24 strictly correlated electrons in a dome-shaped dot with a dome-shaped core

In the continuous plane, 24 electrons have a density ρ that is the sum of a part ∝ (1 − r²/4)^(3/2) for r < 2, holding 6, and a part ∝ (1 − r²/36)³ for r < 6, holding 18. Pairs at distance d repel with w = 1/d. V is the least mean repulsion of any plan, a joint distribution of the 24 positions with density ρ.

Bounds on V and on integrals are rounded outwards (lower ones down, upper ones up), and percentages come from the printed numbers unless stated otherwise. The tangent's constant term is rounded down.

For a closed-form bound, project each position stereographically to a unit vector X in three dimensions, with r = 1.5 on the equator. Then 1/d = cc′/|X − X′| for c² = 3/(2.25 + r²). By its tangent in |X − X′|² near 1.45², 1/|X − X′| is at least 0.7064 + 0.328 X·X′. The pair sums are squares of Σc and ΣcX less self-terms, and a mean square is at least the squared mean. With ∫ρc ≥ 17.50, ∫ρc² ≤ 14.06 and |∫ρcX| ≥ 0.71, this gives V ≥ ½[0.7064(17.50² − 14.06) + 0.328(0.71² − 14.06)] ≥ 100.

Upper bounds. The mean number N(r) within r is 1, 2, … at r = 0.422, 0.605, 0.751, 0.881, 1.00, 1.12, 1.23, 1.34, 1.46, 1.58, 1.72, 1.87, 2.04, 2.22, 2.39, 2.57, 2.75, 2.94, 3.14, 3.36, 3.61, 3.90, 4.30. Cut ρ into 2400 thin annuli of equal weight, deal them into 100 equally likely configurations, optimize each one's angles and rotate it at random. Placing electrons at N(r) = t, 1 + t, 2 + t, … for 0 < t < 1 gives V ≤ 118.806, the zigzag t, 2 − t, 2 + t, 4 − t, 4 + t, … gives 118.650, and annealing the deal gives 118.577 (18 s).

Lower bounds. Suppose w ≥ g = u(r) + u(r′) + Σ_{l≤L} K_l(r, r′) cos lθ at all radii and mutual angles θ, where each kernel K_l is positive semidefinite. Summed over all pairs and self-pairs, its term is a sum of squared multipole moments, which average at least those of ρ (zero for l > 0). So V ≥ 23∫ρu + ½∬ρρK₀ − ½Σ∫ρK_l(r, r). A semidefinite program finds g in 22 radial splines, and interval arithmetic checks it everywhere, lowering it slightly where needed. Gaps to the best plan are relative to its repulsion:
L | unknowns | V ≥ | gap | time | g at r = r′ = 1.9
0 | 253 | 80.855 | 32% | 6 s | 0.263
1 | 506 | 103.453 | 13% | 9 s | 0.371 + 0.163 cos θ
2 | 759 | 112.009 | 5.5% | 11 s | 0.435 + 0.255 cos θ + 0.083 cos 2θ
3 | 1012 | 115.730 | 2.4% | 14 s | 0.477 + 0.319 cos θ + 0.134 cos 2θ + 0.047 cos 3θ
4 | 1265 | 117.383 | 1.0% | 15 s | 0.506 + 0.362 cos θ + 0.168 cos 2θ + 0.074 cos 3θ + 0.025 cos 4θ
6 | 1771 | 118.380 | 0.17% | 23 s | 0.538 + 0.416 cos θ + 0.213 cos 2θ + 0.110 cos 3θ + 0.053 cos 4θ + 0.021 cos 5θ + 0.006 cos 6θ
8 | 2277 | 118.481 | 0.081% | 32 s | 0.548 + 0.432 cos θ + 0.227 cos 2θ + 0.122 cos 3θ + 0.063 cos 4θ + 0.029 cos 5θ + 0.012 cos 6θ + 0.004 cos 7θ + 0.001 cos 8θ
12 | 3289 | 118.486 | 0.077% | 63 s | 0.548 + 0.433 cos θ + 0.228 cos 2θ + 0.123 cos 3θ + 0.063 cos 4θ + 0.030 cos 5θ + 0.012 cos 6θ + 0.004 cos 7θ + 0.001 cos 8θ
Terms of g under 0.0005 in size are left out.

So 118.486 ≤ V ≤ 118.577. What follows is uncertified. In the best plan, multipole fluctuations account for 2% of the unrounded gap (l = 0), 5% (l = 1), 4% (l = 2), 3% (l = 3), 3% (l = 4) and 3% (l = 5). The rest is any other l, w − g on the plan's pairs, and discretization.

The bound's derivative approximates the Kantorovich potential v = δV/δρ; a trap −v would balance the repulsion. The last three columns are averages over the best plan, for an electron at r and for the count within r:
r | N(r) | ρ | v − v(4.9) | r² × outward force | distance to nearest neighbour | count's variance
0.19 | 0.21 | 1.8 | 10.9 | 0.03 | 0.77 | 0.2
0.33 | 0.62 | 1.8 | 10.7 | 0.16 | 0.77 | 0.2
0.77 | 3.14 | 1.5 | 9.74 | 1.77 | 0.79 | 0.1
1.1 | 5.86 | 1.3 | 8.63 | 4.36 | 0.85 | 0.4
1.4 | 8.50 | 0.97 | 7.53 | 7.27 | 0.92 | 0.4
1.7 | 10.88 | 0.67 | 6.45 | 10.00 | 0.98 | 0.2
2.1 | 13.33 | 0.43 | 5.16 | 13.20 | 1.2 | 0.4
2.5 | 15.61 | 0.36 | 4.05 | 16.17 | 1.4 | 0.4
3 | 18.30 | 0.27 | 2.86 | 19.53 | 1.6 | 0.6
3.6 | 20.98 | 0.17 | 1.71 | 21.99 | 1.9 | 0.3
4.5 | 23.34 | 0.053 | 0.433 | 23.73 | 2.4 | 0.3
4.9 | 23.78 | 0.024 | 0 | 24.06 | 2.6 | 0.2

How closely the rounded series for g follow w at r = r′ = 1.9:
θ | w | L = 1 | L = 2 | L = 4 | L = 12
15° | 2.016 | 0.528 | 0.753 | 1.066 | 1.288
30° | 1.017 | 0.512 | 0.697 | 0.891 | 0.964
45° | 0.688 | 0.486 | 0.615 | 0.685 | 0.687
60° | 0.526 | 0.453 | 0.521 | 0.517 | 0.525
75° | 0.432 | 0.413 | 0.429 | 0.414 | 0.432
90° | 0.372 | 0.371 | 0.352 | 0.363 | 0.372
105° | 0.332 | 0.329 | 0.297 | 0.332 | 0.331
120° | 0.304 | 0.290 | 0.266 | 0.303 | 0.304
150° | 0.272 | 0.230 | 0.256 | 0.264 | 0.272
180° | 0.263 | 0.208 | 0.263 | 0.263 | 0.262

Each program's dual is a relaxed pair distribution. In any plan 24 + 2⟨Σ_{i<j} cos lθ⟩ is a mean square, but these distributions need to keep it nonnegative only for l ≤ L:
l | L = 1 | L = 2 | L = 4 | L = 12 | plan
1 | 0.2 | 0.1 | 0.3 | 0.1 | 0.2
2 | −518 | 1.3 | 0.5 | 1.3 | 1.1
3 | 92 | −496 | 2.9 | 0.8 | 1.3
4 | 546 | 115 | 4 | 4 | 5
5 | −85 | 65 | −409 | 10 | 8
6 | −466 | 491 | 142 | 2.9 | 3